Bounds on the magnetization curve of the spin-1/2 Heisenberg antiferromagnet on the plaquette square lattice, J = (2/3, 1)

Spins 1/2 sit on the infinite plaquette square lattice. Its 2D cell has four sites (A1 to A4), and A2(0,−1) is A2 shifted by (0,−1) cells. Each cell's eight bonds form two symmetry classes:
class 1, J₁ = 2/3: A1–A2, A1–A4, A2–A3, A3–A4 (making squares)
class 2, J₂ = 1: A1–A2(0,−1), A1–A4(−1,0), A2–A3(−1,0), A3–A4(0,1) (making squares)
H = Σ J Sᵢ·Sⱼ − h Σ Sᶻᵢ counts each bond once, with ħ = 1. Bound the ground-state energy per site e at every h ≥ 0, and the field h* at which all spins become polarized.

Decimal bounds and ranges are rounded outwards (lower ends down, upper ends up). Gaps come from the rounded bounds.

Let c₁, c₂ be the mean of ⟨S·S⟩ over each class, and m that of ⟨Sᶻ⟩. Then e = (2/3)c₁ + c₂ − hm. A piece with total spin T has Tᶻ ≤ T, so any rising line under its levels, plotted against T, is an operator inequality in Tᶻ. Averaged over the piece's symmetry copies, it holds for these means in any state. S₁, S₂, … are a piece's spins as listed, and a sum of spins shares its letter with its quantum number.

The bond A1–A2 has levels −3/4, 1/4 at T = 0, 1, so c₁ ≥ max[−3/4, 2m − 3/4].
The bond A1–A2(0,−1) likewise gives c₂ ≥ max[−3/4, 2m − 3/4].
(a) On the four-arm star {A1, A2, A4, A2(0,−1), A4(−1,0)}, K = S₂+S₃+S₄+S₅ and T = S₁+K give S₁·K = (1/2)T(T+1) − (1/2)K(K+1) − 3/8. Its lowest level for each T is −1, −3/2, 1 at T = 1/2, 3/2, 5/2, and Tᶻ averages to 5m. So
  2c₁ + 2c₂ ≥ max[−3/2, (25/2)m − 21/4].
(b) On the square {A1, A3(−1,−1), A2(0,−1), A4(−1,0)} (opposite corners first), K = S₁+S₂, L = S₃+S₄ and T = K+L give K·L = (1/2)T(T+1) − (1/2)L(L+1) − (1/2)K(K+1). Its lowest level for each T is −2, −1, 1 at T = 0, 1, 2, and Tᶻ averages to 4m. So
  4c₂ ≥ max[−2, 4m − 2, 8m − 3].
(c) The square {A1, A3, A2, A4} (opposite corners first) has the levels of (b), and Tᶻ averages to 4m. So
  4c₁ ≥ max[−2, 4m − 2, 8m − 3].

Minimizing e under these, with c₁ ≤ 1/4, c₂ ≤ 1/4 and |m| ≤ 1/2, gives a broken line:
h | optimal c₁, c₂ | optimal m | e ≥
0 to 1/3 | −1/4, −1/2 | 0 | −2/3
1/3 to 5/3 | −3/8, −3/8 | 1/8 | −5/8 − (1/8)h
5/3 to 10/3 | −1/4, −1/4 | 1/4 | −5/12 − (1/4)h
above 10/3 | 1/4, 1/4 | 1/2 | 5/12 − (1/2)h
As e is concave in h, and its slope is at least −1/2, only the corners need proof, each by a positive combination of the inequalities:
  h = 0: e = (2/3)(c₁ + c₂) + (1/3)c₂ ≥ −1/2 − 1/6 = −2/3
  h = 1/3: e = (2/3)(c₁ + c₂) + (1/3)(c₂ − m) ≥ −1/2 − 1/6 = −2/3
  h = 5/3: e = (c₂ − m) + (2/3)(c₁ − m) ≥ −1/2 − 1/3 = −5/6
  h = 10/3: e = (2/3)(c₁ − 2m) + (c₂ − 2m) ≥ −1/2 − 3/4 = −5/4

Trial states give upper bounds. In the cone state the spins have azimuth 0° at A1, 180° at A2, 0° at A3, 180° at A4 in every cell, and one polar angle θ. So e ≤ −(5/12) sin²θ + (5/12) cos²θ − (1/2)h cos θ, which is least at cos θ = (3/10)h, up to 1.
State 1 has each class-2 square at its lowest level with T = Tᶻ = 0: c₁ = 0, c₂ = −1/2 and m = 0, so e ≤ −1/2.
State 2 has all spins up: c₁ = 1/4, c₂ = 1/4 and m = 1/2, so e ≤ 5/12 − (1/2)h.

The pieces are added one at a time below. Gaps are relative to 0.500, the size of the trial energy at h = 0. The last column is what the inequalities allow once e is at most the trial energy, before that is rounded.
h | e ≥ from bonds | with (a) | with (b) | with (c) | e ≤ | gap | m over its saturated value
0 | −1.250 | −0.750 | −0.667 | −0.667 | −0.500 (state 1) | 33% | ≤ 0.40
0.5 | −1.250 | −0.750 | −0.695 | −0.688 | −0.500 (state 1) | 38% | ≤ 0.53
1 | −1.250 | −0.813 | −0.778 | −0.750 | −0.500 (state 1) | 50% | ≤ 0.65
1.5 | −1.250 | −0.907 | −0.862 | −0.813 | −0.585 (cone) | 46% | ≤ 0.73
2 | −1.250 | −1.000 | −0.945 | −0.917 | −0.716 (cone) | 40% | 0.06 to 0.80
2.5 | −1.250 | −1.094 | −1.042 | −1.042 | −0.885 (cone) | 31% | 0.20 to 0.88
3 | −1.250 | −1.188 | −1.167 | −1.167 | −1.091 (cone) | 15% | 0.38 to 0.95

Above h = 10/3 the lower bound equals the polarized state's energy, so h* ≤ 10/3 < 3.334. The cone is lower than that state up to h = 10/3. So h* = 10/3 exactly.